Building Bazley's bound for ¹Σ⁺, ³Σ⁺ and ³Π in ON¹³⁺ at R = 1 bohr

Two electrons move in the continuum around fixed nuclei: O and N are a distance R apart, where R = 1. In atomic units Ĥ = h₁ + h₂ + 1/r₁₂, with h = −∇²/2 − 8/r_O − 7/r_N. Energies omit the nuclear repulsion, 56/1 = 56. The point group is C∞v, of whose rotations about the z axis only multiples of 45° are used to sort the states. In each of the sectors ¹Σ⁺ (totally symmetric), ³Σ⁺ and ³Π (transforming like x), the levels are E₀ ≤ E₁ ≤ …, with each multiplet counted once. Which configurations carry the lower bound on E₀?

Bounds are rounded outwards (lower ones down, upper ones up). Gaps and percentages come from the printed numbers.

The states of h below −7.6 are counted by the eigenvalues above 1 of its Birman–Schwinger kernel. Expanding that in 1300 Sturmians, with a bound on the rest, shows that eigenvalue number 18 is at most 0.969, so there are only 17: 7×σ + 4×π + δ. Gaussian orbitals |i⟩ approximate those, and 4×σ + 2×π more, marked °, allow for correlation. Bounds on their residuals prove h ≥ Σ eᵢ|i⟩⟨i| − 7.6(1 − P), where P projects on all 25. These are the main ones used below, with their radius about the centre of charge, their mean inverse distance from each kind of centre (which shows where they sit) and their e:

orbital | √⟨r²⟩ | ⟨1/r_O⟩ | ⟨1/r_N⟩ | e
1σ | 0.507 | 7.98 | 1.01 | −39.048
2σ | 0.574 | 1.03 | 6.96 | −32.564
3σ | 0.524 | 2.09 | 1.92 | −17.141
1π | 0.701 | 1.79 | 1.30 | −15.186
4σ | 0.97 | 2.06 | 0.82 | −13.199
2π | 0.83 | 1.40 | 1.65 | −12.404
5σ | 1.1 | 0.87 | 1.86 | −11.793
7σ | 1.2 | 1.08 | 1.07 | −8.613
3π | 1.4 | 0.96 | 0.82 | −8.173
8σ° | 0.86 | 3.92 | 1.28 | −6.180
5π° | 0.84 | 1.98 | 2.33 | −5.655
9σ° | 0.94 | 1.49 | 3.46 | −4.693
10σ° | 0.76 | 3.51 | 4.05 | −2.791
6π° | 0.90 | 2.51 | 1.93 | −1.641
11σ° | 0.82 | 4.14 | 3.85 | −0.472

Without repulsion a configuration has its bare energy, the sum of its e. A state with an electron outside P is only known to lie above −39.048 − 7.6 = −46.648, a ceiling on every bound from these orbitals. Bazley's projection restores part of the repulsion: by Cauchy–Schwarz, 1/r₁₂ is at least the operator that is (Q r₁₂ Q)⁻¹ on a set Q of configurations and 0 elsewhere, so that replacement lowers every level. A bound is set either by an eigenvalue of the matrix inside Q or by something left outside. Q starts from the lowest configuration. Each later step adds the lowest one outside if that holds the bound down, and otherwise the one that gains most at that step. The first few give a certificate: with their bare energies D on a diagonal and a rounded matrix M ≥ Q r₁₂ Q, completing squares in D + M⁻¹ − x leaves as many negative ones as there are eigenvalues below x. That is done with the exact M⁻¹ and shown rounded, without terms under 0.0005, and rounding M and x can leave it a little below the table's row for the same configurations. The conclusions use each table's last row, and not these short certificates.

¹Σ⁺ has 11·12/2 (σ⊗σ) + 6·7/2 (π⊗π) + 1·2/2 (δ⊗δ) = 88 configurations. From above, 128 correlated Gaussians give −73.2491, which leaves 4.8469 to recover from bare (1σ)².

added to Q | its bare energy | bound set by | E₀ ≥ | recovered
(1σ)² | −39.048 − 39.048 = −78.096 | Q's matrix | −74.459 | 75.0%
1σ 4σ | −39.048 − 13.199 = −52.247 | Q's matrix | −74.391 | 76.4%
1σ 8σ° | −39.048 − 6.180 = −45.228 | Q's matrix | −74.315 | 78.0%
1σ 3σ | −39.048 − 17.141 = −56.189 | Q's matrix | −74.271 | 78.9%
1σ 11σ° | −39.048 − 0.472 = −39.520 | Q's matrix | −74.231 | 79.7%
1σ 10σ° | −39.048 − 2.791 = −41.839 | Q's matrix | −74.158 | 81.2%
1σ 7σ | −39.048 − 8.613 = −47.661 | Q's matrix | −74.104 | 82.4%
all 88 |  | Q's matrix | −73.807 | 88.5%

For the first three, with x = −74.333:

rows of M | rows of M⁻¹, to four decimals | diagonal of D + M⁻¹ − x
0.276  −0.061  −0.040 | 3.7773  0.4405  0.3914 | 0.0143
−0.061  0.707  −0.207 | 0.4405  1.6193  0.5700 | 23.7053
−0.040  −0.207  0.619 | 0.3914  0.5700  1.8314 | 30.9364

The quadratic form is about 30.936(v₃ + 0.013v₁ + 0.018v₂)² + 23.695(v₂ + 0.018v₁)² + 0.0014v₁². Outside Q nothing is below 1σ 2σ at −71.612, so E₀ ≥ −74.333, against the table's −74.315.

³Σ⁺ has 11·10/2 (σ⊗σ) + 6·5/2 (π⊗π) = 70 configurations. From above, 128 correlated Gaussians give −70.5679, which leaves 1.0441 to recover from bare 1σ 2σ.

added to Q | its bare energy | bound set by | E₀ ≥ | recovered
1σ 2σ | −39.048 − 32.564 = −71.612 | Q's matrix | −70.625 | 94.5%
1σ 3σ | −39.048 − 17.141 = −56.189 | Q's matrix | −70.617 | 95.3%
2σ 3σ | −32.564 − 17.141 = −49.705 | Q's matrix | −70.612 | 95.8%
1σ 5σ | −39.048 − 11.793 = −50.841 | Q's matrix | −70.608 | 96.2%
1σ 9σ° | −39.048 − 4.693 = −43.741 | Q's matrix | −70.603 | 96.6%
2σ 4σ | −32.564 − 13.199 = −45.763 | Q's matrix | −70.600 | 96.9%
2σ 8σ° | −32.564 − 6.180 = −38.744 | Q's matrix | −70.596 | 97.3%
all 70 |  | Q's matrix | −70.590 | 97.9%

For the first three, with x = −70.614:

rows of M | rows of M⁻¹, to four decimals | diagonal of D + M⁻¹ − x
1.014  −0.078  −0.066 | 1.0006  0.1128  0.0880 | 0.0026
−0.078  0.687  0.006 | 0.1128  1.4684  −0.0018 | 15.8934
−0.066  0.006  0.743 | 0.0880  −0.0018  1.3537 | 22.2627

The quadratic form is about 22.263(v₃ + 0.004v₁)² + 15.893(v₂ + 0.007v₁)² + 0.0015v₁². Outside Q nothing is below 1σ 4σ at −52.247, so E₀ ≥ −70.614, against the table's −70.612.

³Π has 11·6 (σ⊗π) + 6·1 (π⊗δ) = 72 configurations. From above, 256 correlated Gaussians give −52.6697, which leaves 1.5643 to recover from bare 1σ 1π.

added to Q | its bare energy | bound set by | E₀ ≥ | recovered
1σ 1π | −39.048 − 15.186 = −54.234 | Q's matrix | −52.882 | 86.4%
1σ 2π | −39.048 − 12.404 = −51.452 | Q's matrix | −52.833 | 89.6%
1σ 3π | −39.048 − 8.173 = −47.221 | Q's matrix | −52.804 | 91.4%
1σ 6π° | −39.048 − 1.641 = −40.689 | Q's matrix | −52.788 | 92.4%
1σ 5π° | −39.048 − 5.655 = −44.703 | Q's matrix | −52.767 | 93.8%
1π 4σ | −15.186 − 13.199 = −28.385 | Q's matrix | −52.760 | 94.2%
1π 8σ° | −15.186 − 6.180 = −21.366 | Q's matrix | −52.755 | 94.5%
all 72 |  | Q's matrix | −52.722 | 96.7%

For the first three, with x = −52.808:

rows of M | rows of M⁻¹, to four decimals | diagonal of D + M⁻¹ − x
0.741  −0.210  −0.155 | 1.4703  0.3086  0.1591 | 0.0443
−0.210  0.971  0.057 | 0.3086  1.0973  −0.0111 | 2.4533
−0.155  0.057  1.322 | 0.1591  −0.0111  0.7756 | 6.3626

The quadratic form is about 6.363(v₃ + 0.025v₁ − 0.002v₂)² + 2.453(v₂ + 0.126v₁)² + 0.0014v₁². Outside Q nothing is below 2σ 1π at −47.750, so E₀ ≥ −52.808, against the table's −52.804.

Taking out of the full Q every configuration with an orbital of one symmetry lowers the bounds by:

orbitals | ¹Σ⁺ | ³Σ⁺ | ³Π
σ | 4.289 (to bare (1σ)²) | 1.022 (to bare 1σ 2σ) | 1.512 (to bare 1σ 1π)
π | 0.086 | under 0.001 | 1.512 (to bare 1σ 1π)
δ | under 0.001 | unused | 0.003

The full bounds took 7.1 s. In the vector that attains each (uncertified), the slack comes from the projected repulsion and from replacing h by e. Those two parts reach from the unrounded bound up to that vector's own true energy, and so need not add up to the gap to the Gaussians' upper bound. That gap is also given relative to the ionization energy (the ion's ground energy, from a separate trial function, less this level's upper bound: −39.032 + 73.249 = 34.217 for ¹Σ⁺, −39.032 + 70.567 = 31.535 for ³Σ⁺, −39.032 + 52.669 = 13.637 for ³Π).

sector | leading weights | true − projected repulsion | ⟨h₁ + h₂⟩ − bare | gap
¹Σ⁺ | (1σ)² 0.995, 1σ 2σ 0.0020, 1σ 3σ 0.00067 | 4.7437 − 4.2032 = 0.5405 | 0.0465 | 0.5579 (1.6%)
³Σ⁺ | 1σ 2σ 0.999 | 1.0224 − 1.0209 = 0.0015 | 0.0215 | 0.0221 (0.070%)
³Π | 1σ 1π 0.972, 1σ 2π 0.025, 1σ 3π 0.0012 | 1.4589 − 1.4239 = 0.0350 | 0.0248 | 0.0523 (0.38%)